A quantum Hall bilayer at total filling 1/4 of the lowest Landau level, with bare Coulomb repulsion

Spin-polarized electrons, half in each of two infinite planes, are confined to the lowest Landau level, at total filling ν = 1/4, with no tunnelling. Lengths are in magnetic lengths ℓ, and energies in e²/ℓ. The pair potential is v(r) = 1/r, with transform v̂(k) = 2π/k. Between the layers it is v_o = v(√(r² + d²)), for separations d = 0.2, 0.8 and 2. We bound ε, the least interaction energy per particle less the uniform mean field, in this projected model.

Bounds are rounded outwards: lower ones and their terms down, and upper ones (the trial states' energies) up. Gaps and percentages come from the printed numbers.

A particle has on average aₘ ≥ 0 partners of relative angular momentum m in its own layer, and bₘ ≥ 0 in the other. The guiding centres Rⱼ have three nonnegative structure factors s = ⟨|Σⱼσⱼ exp(ik·Rⱼ)|²⟩/N, averaged over angles. In s₊, σ = 1 and the mean density's peak is removed; in s₋, σ = ±1 by layer; and in sₓ, σ flips the layer. With [f] = ∫s f exp(−x/2) dx, x = k² and Laguerre's Lₘ(x),

aₘ = 1/4 − 2(−1)ᵐ + ([Lₘ]₊ + [Lₘ]₋)/2, bₘ = 1/4 + ([Lₘ]₊ − [Lₘ]₋)/2, [Lₘ]ₓ = (−1)ᵐ(2 − bₘ).

The last relation holds because swapping a pair's labels is, by the statistics, swapping its positions. Likewise aₘ = 0 for even m. With U_± = (v̂ ± v̂_o)/(8π), ε = ε₀ + ([U₊]₊ + [U₋]₋)/2, where ε₀ = −½∫(U₊ + U₋) exp(−x/2) dx = −0.62666, rounded down. Since s ≥ 0, any W ≤ U has [W] ≤ [U], and any Y ≥ 0 has [Y] ≥ 0. A certificate is a W whose moment the constraints bound from below. Interval arithmetic proves each inequality for all x > 0.

d = 0.2.
W₊ = 0.357L₀ + 0.0565L₁ = 0.4135 − 0.0565x ≤ U₊
W₋ = 0.045L₀ + 0.0015L₁ = 0.0465 − 0.0015x ≤ U₋

x | 0.5 | 1 | 2 | 2.7 | 4 | 7 | 10 | 15
U₊ | 0.6605 | 0.4547 | 0.3100 | 0.2617 | 0.2088 | 0.1502 | 0.1211 | 0.0943
W₊ | 0.3853 | 0.3570 | 0.3005 | 0.2610 | 0.1875 | 0.0180 | −0.1515 | −0.4340
U₋ | 0.0466 | 0.0453 | 0.0436 | 0.0426 | 0.0412 | 0.0388 | 0.0371 | 0.0348
W₋ | 0.0458 | 0.0450 | 0.0435 | 0.0425 | 0.0405 | 0.0360 | 0.0315 | 0.0240

So [W₊]₊ + [W₋]₋ = 0.688 − 0.827ν + 0.312b₀ + 0.058a₁ + 0.055b₁, and ε ≥ −0.62666 + 0.24062 = −0.38604.

d = 0.8.
W₊ = 0.2725L₀ + 0.047L₁ = 0.3195 − 0.047x ≤ U₊
W₋ = 0.1335L₀ + 0.014L₁ = 0.1475 − 0.014x ≤ U₋

x | 0.5 | 1 | 2 | 2.7 | 4 | 7 | 10 | 15
U₊ | 0.5544 | 0.3623 | 0.2338 | 0.1930 | 0.1502 | 0.1059 | 0.0854 | 0.0675
W₊ | 0.2960 | 0.2725 | 0.2255 | 0.1926 | 0.1315 | −0.0095 | −0.1505 | −0.3855
U₋ | 0.1527 | 0.1377 | 0.1198 | 0.1113 | 0.0998 | 0.0831 | 0.0728 | 0.0616
W₋ | 0.1405 | 0.1335 | 0.1195 | 0.1097 | 0.0915 | 0.0495 | 0.0075 | −0.0625

So [W₊]₊ + [W₋]₋ = 0.69 − 0.639ν + 0.139b₀ + 0.061a₁ + 0.033b₁, and ε ≥ −0.62666 + 0.26512 = −0.36154.

d = 2.
W₊ = 0.215L₀ + 0.035L₁ = 0.25 − 0.035x ≤ U₊
W₋ = 0.195L₀ + 0.035L₁ = 0.23 − 0.035x ≤ U₋

x | 0.5 | 1 | 2 | 2.7 | 4 | 7 | 10 | 15
U₊ | 0.4395 | 0.2838 | 0.1872 | 0.1578 | 0.1273 | 0.0950 | 0.0792 | 0.0646
W₊ | 0.2325 | 0.2150 | 0.1800 | 0.1555 | 0.1100 | 0.0050 | −0.1000 | −0.2750
U₋ | 0.2676 | 0.2162 | 0.1663 | 0.1465 | 0.1227 | 0.0940 | 0.0789 | 0.0645
W₋ | 0.2125 | 0.1950 | 0.1600 | 0.1355 | 0.0900 | −0.0150 | −0.1200 | −0.2950

So [W₊]₊ + [W₋]₋ = 0.68 − 0.5ν + 0.02b₀ + 0.07a₁, and ε ≥ −0.62666 + 0.27750 = −0.34916.

Upper bounds come from Hartree–Fock states. In a coherent one every electron is in the layers' even superposition, and in a staggered one each layer has its own shifted copy of the pattern.

State | d = 0.2 | d = 0.8 | d = 2
coherent uniform occupation | −0.1455 | −0.1240 | −0.1046
coherent stripes | −0.3044 (period 4.7) | −0.2763 (period 4.8) | −0.2403 (period 4.9)
coherent triangular Wigner crystal | −0.3391 | −0.3086 | −0.2672
coherent triangular crystal of 2-particle bubbles | −0.2797 | −0.2559 | −0.2275
staggered stripes | −0.3040 (period 9.4) | −0.2741 (period 9) | −0.2403 (period 7.6)
staggered triangular Wigner crystal | −0.3202 | −0.2970 | −0.2746
staggered square Wigner crystal | −0.3363 | −0.3093 | −0.2800

Optimized lower bounds follow, first from the pair constraints up to a given m, and last with one group of them left out.

Constraints | d = 0.2 | d = 0.8 | d = 2 | Time
s ≥ 0 alone | −0.6267 | −0.6267 | −0.6267 | –
m ≤ 1 | −0.3855 | −0.3610 | −0.3412 | 0.1 s
m ≤ 3 | −0.3644 | −0.3362 | −0.3062 | 0.1 s
m ≤ 5 | −0.3615 | −0.3318 | −0.2970 | 0.2 s
m ≤ 7 | −0.3615 | −0.3314 | −0.2947 | 0.2 s
m ≤ 11 | −0.3614 | −0.3313 | −0.2944 | 0.3 s
m ≤ 15 | −0.3612 | −0.3311 | −0.2943 | 0.4 s
m ≤ 19 | −0.3611 | −0.3309 | −0.2941 | 0.5 s
m ≤ 19 without the statistics' zeros | −0.3612 | −0.3309 | −0.2941 | –
m ≤ 18 without aₘ ≥ 0 | −0.4329 | −0.4112 | −0.4016 | –
m ≤ 19 without bₘ ≥ 0 | −0.5503 | −0.4115 | −0.3105 | –
m ≤ 19 without sₓ ≥ 0 | −0.3611 | −0.3309 | −0.2941 | –

With gaps relative to the best trial energy:
At d = 0.2, −0.3611 ≤ ε ≤ −0.3391 (6.5%).
At d = 0.8, −0.3309 ≤ ε ≤ −0.3093 (7.0%).
At d = 2, −0.2941 ≤ ε ≤ −0.2800 (5.0%).

The first amplitudes at the relaxations' optima are uncertified, and 0 means under 0.0005.

m | 0 | 1 | 2 | 3 | 4 | 5 | 6 | 7
pseudopotential Vₘ in a layer | 0.886 | 0.443 | 0.332 | 0.277 | 0.242 | 0.218 | 0.200 | 0.186
d = 0.2, Vₘ across | 0.794 | 0.439 | 0.331 | 0.276 | 0.242 | 0.218 | 0.200 | 0.185
d = 0.2, aₘ | 0 | 0 | 0 | 0 | 0 | 0 | 0 | 1.37
d = 0.2, bₘ | 0 | 0 | 0 | 0 | 0 | 0 | 1.32 | 3.33
d = 0.8, Vₘ across | 0.594 | 0.402 | 0.317 | 0.269 | 0.237 | 0.214 | 0.197 | 0.183
d = 0.8, aₘ | 0 | 0 | 0 | 0 | 0 | 0 | 0 | 1.37
d = 0.8, bₘ | 0 | 0 | 0 | 0 | 0 | 0 | 1.32 | 3.33
d = 2, Vₘ across | 0.379 | 0.311 | 0.267 | 0.237 | 0.215 | 0.198 | 0.184 | 0.173
d = 2, aₘ | 0 | 0 | 0 | 0 | 0 | 0 | 0 | 0
d = 2, bₘ | 0 | 0 | 0 | 0 | 0 | 0.11 | 3.65 | 0.53